A ground-state mean from energy bounds: a compass model in a field on a square

Each site has a spin ½ with Pauli matrices X, Y, Z, and a string is a product of these. Enclose ⟨O⟩ in any ground state, for
  (a) H = −4Z₁Z₂ − 4X₁X₄ − 3X₂X₃ − 4Z₃Z₄ − X₁ − 2X₂ − 2X₃ − X₄
    O = X₁X₄ + X₂X₃
  (b) H = −Z₁Z₂ − X₁X₄ − X₂X₃ − Z₃Z₄ − Y₁ − Y₂ − Y₃ − Y₄
    O = Z₁Z₂
  (c) H = −3Z₁Z₂ − 3X₁X₄ − 3X₂X₃ − 3Z₃Z₄ − Z₁ − Z₂ − Z₃ − Z₄
    O = Z₁ + Z₂ + Z₃ + Z₄

Bounds are rounded outwards (lower ones down, upper ones up). Percentages come from the rounded numbers as printed.

(a) For an upper bound, take these blocks side by side (unnormalized, with Z = 1 on ↑):
  3|↑↑⟩ + 2|↑↓⟩ + 2|↓↑⟩ + 3|↓↓⟩ on sites 1 and 2, with ⟨X₁⟩ = ⟨X₂⟩ = 12/13, ⟨Z₁Z₂⟩ = 5/13
  3|↑↑⟩ + 2|↑↓⟩ + 2|↓↑⟩ + 3|↓↓⟩ on sites 3 and 4, with ⟨X₃⟩ = ⟨X₄⟩ = 12/13, ⟨Z₃Z₄⟩ = 5/13
A term's mean is the product of its parts' means in the blocks. This gives ⟨H⟩ = −4·(5/13) − 4·(12/13)·(12/13) − 3·(12/13)·(12/13) − 4·(5/13) − 12/13 − 2·(12/13) − 2·(12/13) − 12/13 = −2464/169 ≤ −14.5798.

If K = H + λO has ⟨K⟩ ≥ L in every state, then in a ground state λ⟨O⟩ is at least L minus the trial energy.

For λ = 3, K = −4Z₁Z₂ − X₁X₄ − 4Z₃Z₄ − X₁ − 2X₂ − 2X₃ − X₄. On any set of mutually anticommuting strings P, Σ⟨P⟩² ≤ 1, because the operator Σ⟨P⟩P has the mean Σ⟨P⟩² and squares to that same number. These inequalities can be added with weights. The weighted sets
  2 × {Z₁Z₂, X₁}
  4 × {Z₁Z₂, X₂}
  1 × {Z₁Z₂, X₁X₄}
  1 × {X₁X₄, Z₃Z₄}
  4 × {Z₃Z₄, X₃}
  2 × {Z₃Z₄, X₄}
add up to 7⟨Z₁Z₂⟩² + 2⟨X₁X₄⟩² + 7⟨Z₃Z₄⟩² + 2⟨X₁⟩² + 4⟨X₂⟩² + 4⟨X₃⟩² + 2⟨X₄⟩² ≤ 14. By Cauchy–Schwarz, with each squared coupling divided by its coefficient in that sum,
  ⟨K⟩² ≤ 14·(16/7 + 1/2 + 16/7 + 1/2 + 4/4 + 4/4 + 1/2) = 113,
so ⟨O⟩ ≥ (−√113 + 14.5798)/3 ≥ 1.316.

For λ = −4, K = −4Z₁Z₂ − 8X₁X₄ − 7X₂X₃ − 4Z₃Z₄ − X₁ − 2X₂ − 2X₃ − X₄. The weighted sets
  1 × {Z₁Z₂, X₁}
  2 × {Z₁Z₂, X₂}
  7 × {Z₁Z₂, X₂X₃}
  1 × {Z₁Z₂, X₁X₄}
  8 × {X₁X₄, Z₃Z₄}
  2 × {Z₃Z₄, X₃}
  1 × {Z₃Z₄, X₄}
add up to 11⟨Z₁Z₂⟩² + 9⟨X₁X₄⟩² + 7⟨X₂X₃⟩² + 11⟨Z₃Z₄⟩² + ⟨X₁⟩² + 2⟨X₂⟩² + 2⟨X₃⟩² + ⟨X₄⟩² ≤ 22. By Cauchy–Schwarz,
  ⟨K⟩² ≤ 22·(16/11 + 64/9 + 49/7 + 16/11 + 1 + 4/2 + 4/2 + 1) = 4558/9,
so ⟨O⟩ ≤ (√(4558/9) − 14.5798)/4 ≤ 1.982.

Hence 1.316 ≤ ⟨O⟩ ≤ 1.982, which is 17% of [−2, 2]. Numerically (uncertified) ⟨O⟩ ≈ 1.688.

(b) For an upper bound, start from the state with Y₁ = Y₂ = Y₃ = Y₄ = 1. With c = cos θ and s = sin θ, U = exp(iθG/2) has U†PU = cP + i·sPG if P anticommutes with G. Apply U in turn for
  G = Z₂X₃, c₁ = 15/17, s₁ = 8/17
  G = X₁Z₄, c₂ = 15/17, s₂ = 8/17
  G = Z₃X₄, c₃ = 12/13, s₃ = −5/13
  G = X₁Z₂, c₄ = 12/13, s₄ = −5/13
Only products of the fixed strings have nonzero means in the starting state, so ⟨Z₁Z₂⟩ = −c₂s₄ = 75/221, ⟨X₁X₄⟩ = s₂ = 8/17, ⟨X₂X₃⟩ = s₁c₃c₄ + s₂s₃s₄ = 8/17, ⟨Z₃Z₄⟩ = −c₂s₃ = 75/221, ⟨Y₁⟩ = c₂c₄ = 180/221, ⟨Y₂⟩ = c₁c₄ = 180/221, ⟨Y₃⟩ = c₁c₃ = 180/221, ⟨Y₄⟩ = c₂c₃ = 180/221. This gives ⟨H⟩ = −75/221 − 8/17 − 8/17 − 75/221 − 180/221 − 180/221 − 180/221 − 180/221 = −1078/221 ≤ −4.8778.

For λ = 1/2, K = −(1/2)Z₁Z₂ − X₁X₄ − X₂X₃ − Z₃Z₄ − Y₁ − Y₂ − Y₃ − Y₄. The weighted sets
  1 × {Z₁Z₂, X₂X₃, Y₂}
  1 × {Z₁Z₂, X₁X₄, Y₁}
  1 × {X₂X₃, Z₃Z₄, Y₃}
  1 × {X₁X₄, Z₃Z₄, Y₄}
add up to 2⟨Z₁Z₂⟩² + 2⟨X₁X₄⟩² + 2⟨X₂X₃⟩² + 2⟨Z₃Z₄⟩² + ⟨Y₁⟩² + ⟨Y₂⟩² + ⟨Y₃⟩² + ⟨Y₄⟩² ≤ 4. By Cauchy–Schwarz,
  ⟨K⟩² ≤ 4·((1/4)/2 + 1/2 + 1/2 + 1/2 + 1 + 1 + 1 + 1) = 45/2,
so ⟨O⟩ ≥ (−√(45/2) + 4.8778)/(1/2) ≥ 0.268.

For λ = −1/2, K = −(3/2)Z₁Z₂ − X₁X₄ − X₂X₃ − Z₃Z₄ − Y₁ − Y₂ − Y₃ − Y₄. The weighted sets
  1 × {Z₁Z₂, X₂X₃, Y₂}
  1 × {Z₁Z₂, X₁X₄, Y₁}
  1 × {X₂X₃, Z₃Z₄, Y₃}
  1 × {X₁X₄, Z₃Z₄, Y₄}
add up to 2⟨Z₁Z₂⟩² + 2⟨X₁X₄⟩² + 2⟨X₂X₃⟩² + 2⟨Z₃Z₄⟩² + ⟨Y₁⟩² + ⟨Y₂⟩² + ⟨Y₃⟩² + ⟨Y₄⟩² ≤ 4. By Cauchy–Schwarz,
  ⟨K⟩² ≤ 4·((9/4)/2 + 1/2 + 1/2 + 1/2 + 1 + 1 + 1 + 1) = 53/2,
so ⟨O⟩ ≤ (√(53/2) − 4.8778)/(1/2) ≤ 0.541.

Hence 0.268 ≤ ⟨O⟩ ≤ 0.541, which is 14% of [−1, 1]. Numerically ⟨O⟩ ≈ 0.408.

(c) For an upper bound, take these blocks side by side:
  5|↑↑⟩ + |↓↓⟩ on sites 1 and 4, with ⟨Z₁⟩ = ⟨Z₄⟩ = 12/13, ⟨X₁X₄⟩ = 5/13
  5|↑↑⟩ + |↓↓⟩ on sites 2 and 3, with ⟨Z₂⟩ = ⟨Z₃⟩ = 12/13, ⟨X₂X₃⟩ = 5/13
This gives ⟨H⟩ = −3·(12/13)·(12/13) − 3·(5/13) − 3·(5/13) − 3·(12/13)·(12/13) − 12/13 − 12/13 − 12/13 − 12/13 = −1878/169 ≤ −11.1124.

For λ = 1, K = −3Z₁Z₂ − 3X₁X₄ − 3X₂X₃ − 3Z₃Z₄. The weighted sets
  1 × {Z₁Z₂, X₂X₃}
  1 × {X₁X₄, Z₃Z₄}
add up to ⟨Z₁Z₂⟩² + ⟨X₁X₄⟩² + ⟨X₂X₃⟩² + ⟨Z₃Z₄⟩² ≤ 2. By Cauchy–Schwarz,
  ⟨K⟩² ≤ 2·(9 + 9 + 9 + 9) = 72,
so ⟨O⟩ ≥ (−√72 + 11.1124) ≥ 2.627.

For λ = −3, K = −3Z₁Z₂ − 3X₁X₄ − 3X₂X₃ − 3Z₃Z₄ − 4Z₁ − 4Z₂ − 4Z₃ − 4Z₄. The weighted sets
  3 × {Z₁Z₂, X₂X₃}
  4 × {X₂X₃, Z₂}
  4 × {X₂X₃, Z₃}
  4 × {X₁X₄, Z₁}
  4 × {X₁X₄, Z₄}
  3 × {X₁X₄, Z₃Z₄}
add up to 3⟨Z₁Z₂⟩² + 11⟨X₁X₄⟩² + 11⟨X₂X₃⟩² + 3⟨Z₃Z₄⟩² + 4⟨Z₁⟩² + 4⟨Z₂⟩² + 4⟨Z₃⟩² + 4⟨Z₄⟩² ≤ 22. By Cauchy–Schwarz,
  ⟨K⟩² ≤ 22·(9/3 + 9/11 + 9/11 + 9/3 + 16/4 + 16/4 + 16/4 + 16/4) = 520,
so ⟨O⟩ ≤ (√520 − 11.1124)/3 ≤ 3.898.

Hence 2.627 ≤ ⟨O⟩ ≤ 3.898, which is 16% of [−4, 4]. Numerically ⟨O⟩ ≈ 3.595.